Casimir bounds for a Heisenberg magnet on a tree of seven sites

Site i has spin sᵢ and spin vector Sᵢ (ħ = 1). Enclose the lowest eigenvalue E₀ of
  (a) H = S₁·S₂ + S₂·S₃ + S₂·S₄ + S₄·S₅ + S₄·S₆ + S₆·S₇, with all spins 1/2
  (b) H = S₁·S₂ + 2S₂·S₃ + 2S₂·S₄ + S₄·S₅ + S₄·S₆ + 2S₆·S₇, with all spins 1/2
  (c) H = 2S₁·S₂ + 2S₂·S₃ + 2S₂·S₄ + 2S₄·S₅ + 2S₄·S₆ + 3S₆·S₇, with all spins 1/2

Bounds are rounded outwards (lower ones down, upper ones up). Percentages come from the rounded numbers as printed.

(a) Giving each term its own lowest eigenvalue, E₀ ≥ −9/2. Larger blocks can do better, and the addition of angular momenta solves some of them.

If the spins of two groups of sites add up to p ≥ q, the scalar product of their spin vectors is at least −q(p + 1). Allowing stars (a site with some of its neighbours), write H as the sum of the left sides in
  S₄·S₅ ≥ −(1/2)·(3/2) = −3/4
  S₂·(S₁ + S₃ + S₄) ≥ −(1/2)·(5/2) = −5/4
  S₆·(S₄ + S₇) ≥ −(1/2)·2 = −1
So E₀ ≥ −3.

For an upper bound, take −2a + 2b − c + d, where a = (1,2)(4,5)(6,7), b = (2,3)(4,5)(6,7), c = (1,2)(4,6)(5,7), d = (1,5)(2,4)(6,7) are products of singlets (↑↓ − ↓↑)/√2, with the free spin up. Between two of them, Sᵢ·Sⱼ is −3/4 or 3/4 times the overlap if their bonds link i to j in an odd or even number of steps, and otherwise 0. So
  ⟨a|H|a⟩ = (3/4)(−1 − 1 − 1) = −9/4
  ⟨a|b⟩ = −1/2, ⟨a|H|b⟩ = (−3/8)(−1 − 1 − 1 − 1) = 3/2
  ⟨a|c⟩ = 1/2, ⟨a|H|c⟩ = (3/8)(−1 − 1 − 1 − 1) = −3/2
  ⟨a|d⟩ = −1/2, ⟨a|H|d⟩ = (−3/8)(−1 − 1 − 1 − 1) = 3/2
  ⟨b|H|b⟩ = (3/4)(−1 − 1 − 1) = −9/4
  ⟨b|c⟩ = −1/4, ⟨b|H|c⟩ = (−3/16)(−1 − 1 − 1 − 1 − 1) = 15/16
  ⟨b|d⟩ = 1/4, ⟨b|H|d⟩ = (3/16)(−1 − 1 − 1 − 1 − 1) = −15/16
  ⟨c|H|c⟩ = (3/4)(−1 − 1) = −3/2
  ⟨c|d⟩ = −1/4, ⟨c|H|d⟩ = (−3/16)(−1 − 1 − 1 − 1 − 1) = 15/16
  ⟨d|H|d⟩ = (3/4)(−1 − 1) = −3/2
and ⟨H⟩ = [4·(−9/4) − 8·(3/2) + 4·(−3/2) − 4·(3/2) + 4·(−9/4) − 4·(15/16) + 4·(−15/16) − 3/2 − 2·(15/16) − 3/2]/[4 − 8·(−1/2) + 4·(1/2) − 4·(−1/2) + 4 − 4·(−1/4) + 4·(1/4) + 1 − 2·(−1/4) + 1] = −435/164 ≤ −2.6524.

Hence −3 ≤ E₀ ≤ −2.6524, a gap of 13% of the trial energy's depth below the spectrum's mean (at 0). Numerically (uncertified) E₀ ≈ −2.7155, so the lower bound has 82% of the slack.

(b) Term by term, E₀ ≥ −27/4.

Allowing stars, write H as the sum of the left sides in
  S₂·S₃ ≥ −3/4
  2S₆·S₇ ≥ −2·(1/2)·(3/2) = −3/2
  S₂·(S₁ + S₃ + S₄) ≥ −5/4
  S₄·(S₂ + S₅ + S₆) ≥ −5/4
The shared terms add up: 1 + 1 = 2 for S₂·S₃, S₂·S₄. So E₀ ≥ −19/4 = −4.75.

For an upper bound, take −a + 3b + 2c, where a = (1,2)(4,5)(6,7), b = (2,3)(4,5)(6,7), c = (2,4)(3,5)(6,7). So
  ⟨a|H|a⟩ = (3/4)(−1 − 1 − 2) = −3
  ⟨a|b⟩ = −1/2, ⟨a|H|b⟩ = (−3/8)(−1 − 2 − 1 − 2) = 9/4
  ⟨a|c⟩ = −1/4, ⟨a|H|c⟩ = (−3/16)(−1 − 2 − 2 − 1 − 2) = 3/2
  ⟨b|H|b⟩ = (3/4)(−2 − 1 − 2) = −15/4
  ⟨b|c⟩ = 1/2, ⟨b|H|c⟩ = (3/8)(−2 − 2 − 1 − 2) = −21/8
  ⟨c|H|c⟩ = (3/4)(−2 − 2) = −3
and ⟨H⟩ = [−3 − 6·(9/4) − 4·(3/2) + 9·(−15/4) + 12·(−21/8) + 4·(−3)]/[1 − 6·(−1/2) − 4·(−1/4) + 9 + 12·(1/2) + 4] = −133/32 ≤ −4.1562.

Hence −4.75 ≤ E₀ ≤ −4.1562, a gap of 14% of the trial energy's depth below the spectrum's mean (at 0). Numerically E₀ ≈ −4.2543, so the lower bound has 83% of the slack.

(c) Term by term, E₀ ≥ −39/4.

Allowing stars, write H as the sum of the left sides in
  2S₄·S₅ ≥ −3/2
  S₆·S₇ ≥ −3/4
  2S₂·(S₁ + S₃ + S₄) ≥ −2·(1/2)·(5/2) = −5/2
  2S₆·(S₄ + S₇) ≥ −2·(1/2)·2 = −2
Here 1 + 2 = 3 for S₆·S₇. So E₀ ≥ −27/4 = −6.75.

For an upper bound, take −2a + 2b + c − d, where a = (1,2)(4,5)(6,7), b = (2,3)(4,5)(6,7), c = (1,5)(2,4)(6,7), d = (1,2)(4,6)(5,7). So
  ⟨a|H|a⟩ = (3/4)(−2 − 2 − 3) = −21/4
  ⟨a|b⟩ = −1/2, ⟨a|H|b⟩ = (−3/8)(−2 − 2 − 2 − 3) = 27/8
  ⟨a|c⟩ = −1/2, ⟨a|H|c⟩ = (−3/8)(−2 − 2 − 2 − 3) = 27/8
  ⟨a|d⟩ = 1/2, ⟨a|H|d⟩ = (3/8)(−2 − 2 − 2 − 3) = −27/8
  ⟨b|H|b⟩ = (3/4)(−2 − 2 − 3) = −21/4
  ⟨b|c⟩ = 1/4, ⟨b|H|c⟩ = (3/16)(−2 − 2 − 2 − 2 − 3) = −33/16
  ⟨b|d⟩ = −1/4, ⟨b|H|d⟩ = (−3/16)(−2 − 2 − 2 − 2 − 3) = 33/16
  ⟨c|H|c⟩ = (3/4)(−2 − 3) = −15/4
  ⟨c|d⟩ = −1/4, ⟨c|H|d⟩ = (−3/16)(−2 − 2 − 2 − 2 − 3) = 33/16
  ⟨d|H|d⟩ = (3/4)(−2 − 2) = −3
and ⟨H⟩ = [4·(−21/4) − 8·(27/8) − 4·(27/8) + 4·(−27/8) + 4·(−21/4) + 4·(−33/16) − 4·(33/16) − 15/4 − 2·(33/16) − 3]/[4 − 8·(−1/2) − 4·(−1/2) + 4·(1/2) + 4 + 4·(1/4) − 4·(−1/4) + 1 − 2·(−1/4) + 1] = −987/164 ≤ −6.0182.

Hence −6.75 ≤ E₀ ≤ −6.0182, a gap of 12% of the trial energy's depth below the spectrum's mean (at 0). Numerically E₀ ≈ −6.1306, so the lower bound has 85% of the slack.